Five protons and six neutrons in the 0f7/2 shell with an attraction in J = 5 pairs alone: bounds on the lowest I = 15/2, T = 1/2 level

Five protons and six neutrons occupy one j = 7/2 orbit, a finite basis of 16 states. In MeV,
H = −n₅,
where n_J counts the pairs of angular momentum J = 0, …, 7 (isospin 1 for even J, 0 for odd). The lowest level thus has as many J = 5 pairs as its quantum numbers permit. Bound E, the lowest of the eight levels with total spin I = 15/2 and isospin T = 1/2.

Bounds are rounded outwards (lower ones down, upper ones up). Gaps and percentages come from the printed numbers.

⟨H⟩ depends only on the mean n_J ≥ 0, so minimizing it under any conditions that every state obeys bounds E from below. There are 11·10/2 = 55 pairs, so E ≥ 55·(−1) = −55. Written as a sum over pairs, T² fixes Y = n₀ + n₂ + n₄ + n₆ at T(T + 1)/2 + 3·11·9/8 = 75/2. Likewise I² fixes X = 2 n₁ + 6 n₂ + 12 n₃ + 20 n₄ + 30 n₅ + 42 n₆ + 56 n₇ at I(I + 1) + 11·9·j(j + 1) = 255/4 + 6237/4 = 1623. These sum rules give −17.50, at n₄ = 477/22, n₅ = 35/2 and n₆ = 174/11.

The square of the rank-k multipole operator (k = 2, …, 7) can't be negative. Recoupled into pairs, it is G_k = 11 + 2 Σ R_k(J) n_J ≥ 0, with R_k(J) = −8(−1)^J{7/2 7/2 J; 7/2 7/2 k} (a 6j symbol). The isovector one (k ≥ 1) is G′_k = 33 + 2 (Σ_(J even) − 3 Σ_(J odd)) R_k(J) n_J ≥ 0. The five holes form pairs too. In a channel of w = 2J + 1 (singlet) or 3(2J + 1) (triplet) states, reordering the operators counts h_J = n_J + w(1 − 2·11/16) ≥ 0 of them, so n₀ ≥ 9/8, n₁ ≥ 9/8, n₂ ≥ 45/8, n₃ ≥ 21/8, n₄ ≥ 81/8, n₅ ≥ 33/8, n₆ ≥ 117/8 and n₇ ≥ 45/8. The SO(5) quasi-spin Casimir gives n₀ = [(11 − v)(11 − v)/4 + t(t + 1) − 3/4]/8 at seniority v and reduced isospin t. State counting allows (v, t) = (3, 3/2), (3, 1/2) and (5, 1/2), with n₀ = 19/8, 2 and 9/8, so n₀ ≤ 19/8.

Of these 22 inequalities the minimum violates eight. Each step imposes the violated one that raises the bound most. Only the closest runners-up are named, and bounds come from the unrounded minima.
1. Imposing n₇ ≥ 45/8 gives E ≥ −11.88, at n₄ ≈ 28.33, n₅ = 95/8, n₆ = 807/88 and n₇ = 45/8. In its place, n₃ ≥ 21/8 would give −14.88, G′₄ (which was −20) would give −15.45 and n₁ ≥ 9/8 would give −16.38.
2. Imposing n₃ ≥ 21/8 gives E ≥ −9.25, at n₃ = 21/8, n₄ = 288/11, n₅ = 37/4, n₆ = 249/22 and n₇ = 45/8. In its place, n₁ ≥ 9/8 would give −10.75, G′₁ (which was −4.4) would give −11.26 and n₀ ≥ 9/8 would give no gain.
3. Imposing n₁ ≥ 9/8 gives E ≥ −8.13, at n₁ = 9/8, n₃ = 21/8, n₄ = 99/4, n₅ = 65/8, n₆ = 51/4 and n₇ = 45/8. In its place, n₀ ≥ 9/8 would give no gain.
4. Imposing n₀ ≥ 9/8 gains nothing, but moves the minimum to n₀ = 9/8, n₁ = 9/8, n₃ = 21/8, n₄ ≈ 22.60, n₅ = 65/8, n₆ = 303/22 and n₇ = 45/8.
5. Imposing n₂ ≥ 45/8 gains nothing, but moves the minimum to n₀ = 9/8, n₁ = 9/8, n₂ = 45/8, n₃ = 21/8, n₄ ≈ 13.40, n₅ = 65/8, n₆ ≈ 17.35 and n₇ = 45/8.
6. G₂ = 11 + (210 n₀ + 170 n₁ + 98 n₂ + 10 n₃ − 70 n₄ − 110 n₅ − 70 n₆ + 98 n₇)/105 is −67/21 there. Imposing G₂ ≥ 0 gains nothing, but moves the minimum to n₀ = 65/28, n₁ = 9/8, n₂ = 45/8, n₃ = 21/8, n₄ = 489/44, n₅ = 65/8, n₆ ≈ 18.44 and n₇ = 45/8.
7. G₃ = 11 − (462 n₀ + 286 n₁ + 22 n₂ − 186 n₃ − 202 n₄ + 6 n₅ + 238 n₆ − 98 n₇)/231 is −0.563 there. Imposing G₃ ≥ 0 gains nothing, but moves the minimum to n₀ ≈ 1.74, n₁ = 9/8, n₂ ≈ 6.59, n₃ = 21/8, n₄ ≈ 10.64, n₅ = 65/8, n₆ ≈ 18.53 and n₇ = 45/8.
Now all 22 hold, and n₀ ≥ 9/8 and n₂ ≥ 45/8 are no longer tight. The linear program's multipliers give a certificate, in which no term after the first is negative in this sector. Using Σ n_J = 55,
H = −8.125 + h₇ + h₃ + h₁ + (Y − 75/2) ≥ −8.125.
Leaving out one group at a time, the linear program falls to −9.37 without the hole pairs, and can spare seniority, the G′_k, the even-rank G_k or the odd-rank G_k.

Trial states in this sector bound E from above. One of greatest G₂, with n_J ≈ 1.65, 1.59, 7.28, 3.13, 11.70, 4.61, 16.87, 8.17, gives E ≤ −4.60. The best I = 15/2, T = 1/2 vector in 38 determinants (20 ms), with n_J ≈ 1.46, 1.14, 6.77, 3.02, 11.73, 6.72, 17.54, 6.62, gives E ≤ −6.71. The best vector's excess of 1.42 MeV over −8.13 comes from the certificate's terms (multiplier times value in the unrounded state), led by 1·0.998 for h₇ (70%) and 1·0.400 for h₃ (28%). The other 2% is rounding and smaller terms.

For O of the form a†a†a† (T1) or a†a†a (T2), the three-body terms of O†O + OO† ≥ 0 cancel, which leaves 37 matrix conditions on the n_J, of size ≤ 8. Step 7 violates ten, above all T2 at rank 1/2 and isospin 1/2. That one implies −76 n₀ − 111 n₁ − 7 n₂ + 184 n₃ + 94 n₄ − 42 n₅ − 67 n₆ + 32 n₇ ≥ 0, where step 7 has −223, and this cut alone gives −7.71. With all 37, a minimum (uncertified) has n_J ≈ 1.41, 1.13, 6.84, 2.73, 11.73, 7.22, 17.53, 6.42.
conditions | E ≥ | gap | time
sum rules | −17.50 | 793% | <1 ms
linear program | −8.13 | 104% | 4 ms
+ T1 | −8.13 | 104% | 30 ms
+ T2 | −7.23 | 38% | 70 ms
Gaps to the upper bound are shares of the 1.36 MeV of binding below −5.35, the mean energy of all T = 1/2 states. So −7.23 ≤ E ≤ −6.71 MeV, with the lower bound from the T2 row, whose own certificate isn't printed.

For 11 nucleons and I = 15/2, each isospin has its own value of Y, and so its own two lower bounds and upper bound:
T | levels | linear program | + T1, T2 | E ≤
1/2 | 8 | −8.13 | −7.23 | −6.71
3/2 | 4 | −6.63 | −6.21 | −5.58
5/2 | 1 | −4.13 | −4.13 | −4.12
This proves that T = 1/2 lies lowest, by at least 0.50 MeV.